Three proposed lower bounds for 4 spin-polarized electrons in a 3D trap

In the 3D continuum and in oscillator units, 4 spin-polarized electrons have H = Σ (pᵢ² + rᵢ²)/2 + Σ 3/rᵢⱼ, with six pairs. E is the lowest energy.
Test these claims.
(a) Use 1/r ≥ 3/(2·2.8) − r²/(2·2.8³) and Σ rᵢⱼ² ≤ 4Σ rᵢ², then fill the softened oscillator: E ≥ 9·√(1 − 12/2.8³) + 27/2.8.
(b) The ground state without repulsion, at 9, has a mean rᵢⱼ² of 5. By Jensen's inequality E ≥ 9 + 18/√5.
(c) Add a neutralizing ball of radius 2.8. The field's energy is positive, so Σ 1/rᵢⱼ ≥ 0.9·4²/2.8 − Σ rᵢⱼ²/(2·2.8³), and E ≥ 3/2 + (15/2)·√(1 − 12/2.8³) + 43.2/2.8.

Final and intermediate bounds are rounded outwards (lower ones down, upper ones up) unless marked otherwise, with their coefficients rounded in the safe direction. Gaps come from the printed bounds.

1. A determinant. Fill the unit oscillator's orbitals, labelled by Cartesian quanta: (0,0,0) (1,0,0) (0,1,0) (0,0,1) for all spins parallel. The pair distribution follows from the form factors ⟨a|e^(ik·r)|b⟩, quoted without e^(−x/2), where x = k²/2. Each mode contributes the Laguerre polynomial Lₙ(y) on the diagonal, and the squared modulus (m!/n!)y^(n−m)[Lₘ^(n−m)(y)]² between m < n quanta, with y half the square of that component of k. The squared form factors between different orbitals average to x/3 for (0,0,0)(1,0,0), (0,0,0)(0,1,0), (0,0,0)(0,0,1); x²/15 for (1,0,0)(0,1,0), (1,0,0)(0,0,1), (0,1,0)(0,0,1).
Averaged over directions, the square of the diagonal form factors' sum is 16 − 8x + x².
Exchange removes the sum of all squared moduli, 4 + x².
Halving the rest, Σ⟨e^(ik·rᵢⱼ)⟩ = (6 − 4x)e^(−x). By Fourier transformation, xʲe^(−x) adds to ⟨rˢ⟩ the Gaussian's value times (−s/2)(1 − s/2)…(j − 1 − s/2).
In Σ⟨1/rᵢⱼ⟩ the powers of x count as 1, 1/2 times √(2/π), which gives (6 − 2)·√(2/π) ≤ 3.1916.
No particle can lose a quantum, so the centre of mass is in its ground state, and the relative motion has the oscillator energy 3 + 9/2 = 15/2, half of it kinetic.

2. The upper bound. Stretching only the relative coordinates by t gives ⟨H⟩ ≤ 3/2 + 15/(4t²) + 15t²/4 + 9.5748/t. At t = 1.3, E ≤ 17.43.

3. A bound that holds. 1/r is convex in r², so 1/r ≥ 3/(2d) − r²/(2d³) for any d > 0, which leaves a solvable oscillator. The sum of rᵢⱼ² is the particle number times the sum of squared distances from the centre of mass, so only the relative modes soften, to a frequency Ω. Here Ω² = 1 − 12/d³ and the constant is 27/d. Filling shells, the relative modes give at least (15/2)Ω. At and near the optimized d:
d = 2.5: Ω = √(1 − 12/2.5³) ≥ 0.4816 and E ≥ 3/2 + (15/2)·0.4816 + 27/2.5 ≥ 15.91
d = 2.8: Ω = √(1 − 12/2.8³) ≥ 0.6733 and E ≥ 3/2 + (15/2)·0.6733 + 27/2.8 ≥ 16.19
d = 3.5: Ω = √(1 − 12/3.5³) ≥ 0.8485 and E ≥ 3/2 + (15/2)·0.8485 + 27/3.5 ≥ 15.57

4. The claims.
(a) comes to 15.70 (rounded down), and is sound. It softens the centre of mass too, which step 3 avoids.
(b) comes to about 17.05, which the bounds here don't decide. The argument fails. Jensen's inequality needs the mean rᵢⱼ² of the interacting state, which is free to expand.
(c) comes to 21.97 (rounded down), and is false: the trial state lies at least 4.54 below it. The field's energy includes each electron's own, which has to be made finite by smearing and then subtracted. With balls, that takes off at least 0.9·4^(4/3)/2.8.

Result: 16.19 ≤ E ≤ 17.43. Relative to the trial energy's rise above the free level, 17.43 − 9 = 8.43, the gaps are 14.7% (tangent) and 20.5% (claim (a)).